Completing the square for a quadratic potential with a 1/r³ core on the half-line

(a) A particle on the half-line x > 0, with ψ(0) = 0, has H = −d²/dx² + V with V = 4x² + 1/(2x³) (ħ²/2m = 1). E₀ is its lowest energy. Bound E₀ from below by factorizing H, and from above by a trial state.
(b) As in (a), with V = 4x² + 1/x³.
(c) As in (a), with V = 4x² + 4/x³.

Bounds are rounded outwards (lower ones down, upper ones up). Gaps, and the percentages by which bounds miss, come from the rounded numbers as printed.

(a) Writing ψ = xf(x) makes f a radial function in 3 dimensions, with ∇²f = f″ + 2f′/x and weight x².

For real W(x), integrating ‖f′ + Wf‖² by parts gives H = A†A + U, with A = d/dx + W and U = V + div W − W², where div W = W′ + 2W/x (it is enough to treat f that vanish near x = 0). As A†A ≥ 0, E₀ ≥ inf U, and a number lies under U if the difference can be written with no negative term.

With W = ax, U = (4 − a²)x² + 3a + 1/(2x³), and inf U is largest near a = 1.72. For W = 3x/2,
  div W = 9/2 and W² = 9x²/4
  U = 7x²/4 + 9/2 + 1/(2x³)
  x³(U − 13/2) = 7x⁵/4 − 2x³ + 1/2 = (x − 5/6)²(7x³/4 + 35x²/12 + 79x/48 + 155/216) + 275x/5184 + 13/7776 ≥ 0
so E₀ ≥ 13/2 = 6.5.

With W = bx + a/x, U = (4 − b²)x² + 3b − 2ab + (a − a²)/x² + 1/(2x³), and inf U is largest near a = −0.619 and b = 2.00. For W = 2x − 2/(3x),
  div W = 6 − 2/(3x²) and W² = 4x² − 8/3 + 4/(9x²)
  U = 26/3 − 10/(9x²) + 1/(2x³)
  x³(U − 47/6) = 5x³/6 − 10x/9 + 1/2 = (x − 2/3)²(5x/6 + 10/9) + 1/162 ≥ 0
so E₀ ≥ 47/6 > 7.833.

With W = kx + b + a/x, U = (4 − k²)x² − 2bkx − 2ak − b² + 3k + (2b − 2ab)/x + (a − a²)/x² + 1/(2x³), and inf U is largest near a = −1.10, b = 0.715 and k = 1.71. For W = 7x/4 + 2/3 − 13/(12x),
  div W = 21/4 + 4/(3x) − 13/(12x²) and W² = 49x²/16 + 7x/3 − 241/72 − 13/(9x) + 169/(144x²)
  U = 15x²/16 − 7x/3 + 619/72 + 25/(9x) − 325/(144x²) + 1/(2x³)
  x³(U − 204/25) = 15x⁵/16 − 7x⁴/3 + 787x³/1800 + 25x²/9 − 325x/144 + 1/2 = (x − 1/2)²[(15/16)x(x − 4/3)² + (53/48)(x − 13/10)² + 161x/14400 + 1/192] + (1/16)(x − 7/10)² + x/19200 + 1/640 ≥ 0
so E₀ ≥ 204/25 = 8.16.

Upper bound. The mean energy of any trial state is at least E₀. Take f = φ = x^(5/2) e^(−4x), so that f′/φ = 5/(2x) − 4. Averaging over the normalized φ², ⟨xⁿ⁺¹⟩/⟨xⁿ⟩ = (n + 8)/8, so ⟨1/x³⟩ = 256/105, ⟨1/x²⟩ = 32/21, ⟨1/x⟩ = 8/7 and ⟨x²⟩ = 9/8. Then
  kinetic = ⟨16 − 20/x + 25/(4x²)⟩ = 16 − 160/7 + 200/21 = 8/3
  potential = ⟨4x² + 1/(2x³)⟩ = 9/2 + 128/105 = 1201/210
and E₀ ≤ 8/3 + 1201/210 = 587/70 < 8.386.

So 8.160 ≤ E₀ ≤ 8.386, a gap of 4.6% of the zero-point energy (4.89). Numerically (uncertified) E₀ ≈ 8.3049. On the same scale the lower bounds 6.500, 7.833 and 8.160 miss it by 37%, 9.7% and 3.0%, and the upper by 1.7%. In the numerical state, and for the last W, ⟨A†A⟩ makes up 14% of E₀ − 204/25 and ⟨U − 204/25⟩ the other 86%.

(b) With W = ax, U = (4 − a²)x² + 3a + 1/x³, and inf U is largest near a = 1.54. For W = 3x/2,
  div W = 9/2 and W² = 9x²/4
  U = 7x²/4 + 9/2 + 1/x³
  x³(U − 57/8) = 7x⁵/4 − 21x³/8 + 1 = x(x − 1)²(7x²/4 + 7x/2 + 21/8) + (7/4)(x − 3/4)² + 1/64 ≥ 0
so E₀ ≥ 57/8 = 7.125.

With W = bx + a/x, U = (4 − b²)x² + 3b − 2ab + (a − a²)/x² + 1/x³, and inf U is largest near a = −0.924 and b = 2.00. For W = 2x − 1/x,
  div W = 6 − 1/x² and W² = 4x² − 4 + 1/x²
  U = 10 − 2/x² + 1/x³
  x³(U − 238/27) = 32x³/27 − 2x + 1 = (x − 3/4)²(32x/27 + 16/9) ≥ 0
so E₀ ≥ 238/27 > 8.814.

With W = kx + b + a/x, U = (4 − k²)x² − 2bkx − 2ak − b² + 3k + (2b − 2ab)/x + (a − a²)/x² + 1/x³, and inf U is largest near a = −1.57, b = 0.905 and k = 1.67. For W = 27x/16 + 7/8 − 25/(16x),
  div W = 81/16 + 7/(4x) − 25/(16x²) and W² = 729x²/256 + 189x/64 − 577/128 − 175/(64x) + 625/(256x²)
  U = 295x²/256 − 189x/64 + 1225/128 + 287/(64x) − 1025/(256x²) + 1/x³
  x³(U − 147/16) = 295x⁵/256 − 189x⁴/64 + 49x³/128 + 287x²/64 − 1025x/256 + 1 = (x − 3/5)²[(x − 4/3)²(295x/256 + 577/384) + 161x/3840 + 2077/43200] + (49/1600)(x − 29/35)² ≥ 0
so E₀ ≥ 147/16 > 9.187.

Upper bound. Take f = φ = x^(7/2) e^(−9x/2), so that f′/φ = 7/(2x) − 9/2. Averaging over the normalized φ², ⟨xⁿ⁺¹⟩/⟨xⁿ⟩ = (n + 10)/9, so ⟨1/x³⟩ = 81/56, ⟨1/x²⟩ = 9/8, ⟨1/x⟩ = 1 and ⟨x²⟩ = 110/81. Then
  kinetic = ⟨81/4 − 63/(2x) + 49/(4x²)⟩ = 81/4 − 63/2 + 441/32 = 81/32
  potential = ⟨4x² + 1/x³⟩ = 440/81 + 81/56 = 31201/4536
and E₀ ≤ 81/32 + 31201/4536 < 9.410.

So 9.187 ≤ E₀ ≤ 9.410, a gap of 4.6% of the zero-point energy (4.81). Numerically (uncertified) E₀ ≈ 9.3135. On the same scale the lower bounds 7.125, 8.814 and 9.187 miss it by 45%, 10% and 2.6%, and the upper by 2.0%. In the numerical state, and for the last W, ⟨A†A⟩ makes up 11% of E₀ − 147/16 and ⟨U − 147/16⟩ the other 89%.

(c) With W = ax, U = (4 − a²)x² + 3a + 4/x³, and inf U is largest near a = 1.10. For W = 3x/2,
  div W = 9/2 and W² = 9x²/4
  U = 7x²/4 + 9/2 + 4/x³
  x³(U − 55/6) = 7x⁵/4 − 14x³/3 + 4 = x(x − 5/4)²(7x²/4 + 35x/8 + 679/192) + (385/192)(x − 7/5)² + 91x/1024 + 67/960 ≥ 0
so E₀ ≥ 55/6 > 9.166.

With W = bx + a/x, U = (4 − b²)x² + 3b − 2ab + (a − a²)/x² + 4/x³, and inf U is largest near a = −1.89 and b = 2.00. For W = 2x − 2/x,
  div W = 6 − 2/x² and W² = 4x² − 8 + 4/x²
  U = 14 − 6/x² + 4/x³
  x³(U − 12) = 2x³ − 6x + 4 = (x − 1)²(2x + 4) ≥ 0
so E₀ ≥ 12.

Upper bound. Take f = φ = x⁵ e^(−5x), so that f′/φ = 5/x − 5. Averaging over the normalized φ², ⟨xⁿ⁺¹⟩/⟨xⁿ⟩ = (n + 13)/10, so ⟨1/x³⟩ = 25/33, ⟨1/x²⟩ = 25/33, ⟨1/x⟩ = 5/6 and ⟨x²⟩ = 91/50. Then
  kinetic = ⟨25 − 50/x + 25/x²⟩ = 25 − 125/3 + 625/33 = 25/11
  potential = ⟨4x² + 4/x³⟩ = 182/25 + 100/33 = 8506/825
and E₀ ≤ 25/11 + 8506/825 = 10381/825 < 12.584.

So 12.000 ≤ E₀ ≤ 12.584, a gap of 12% of the zero-point energy (4.68). Numerically (uncertified) E₀ ≈ 12.5237. On the same scale the lower bounds 9.166 and 12.000 miss it by 72% and 11%, and the upper by 1.3%. In the numerical state, and for the last W, ⟨A†A⟩ makes up 9% of E₀ − 12 and ⟨U − 12⟩ the other 91%.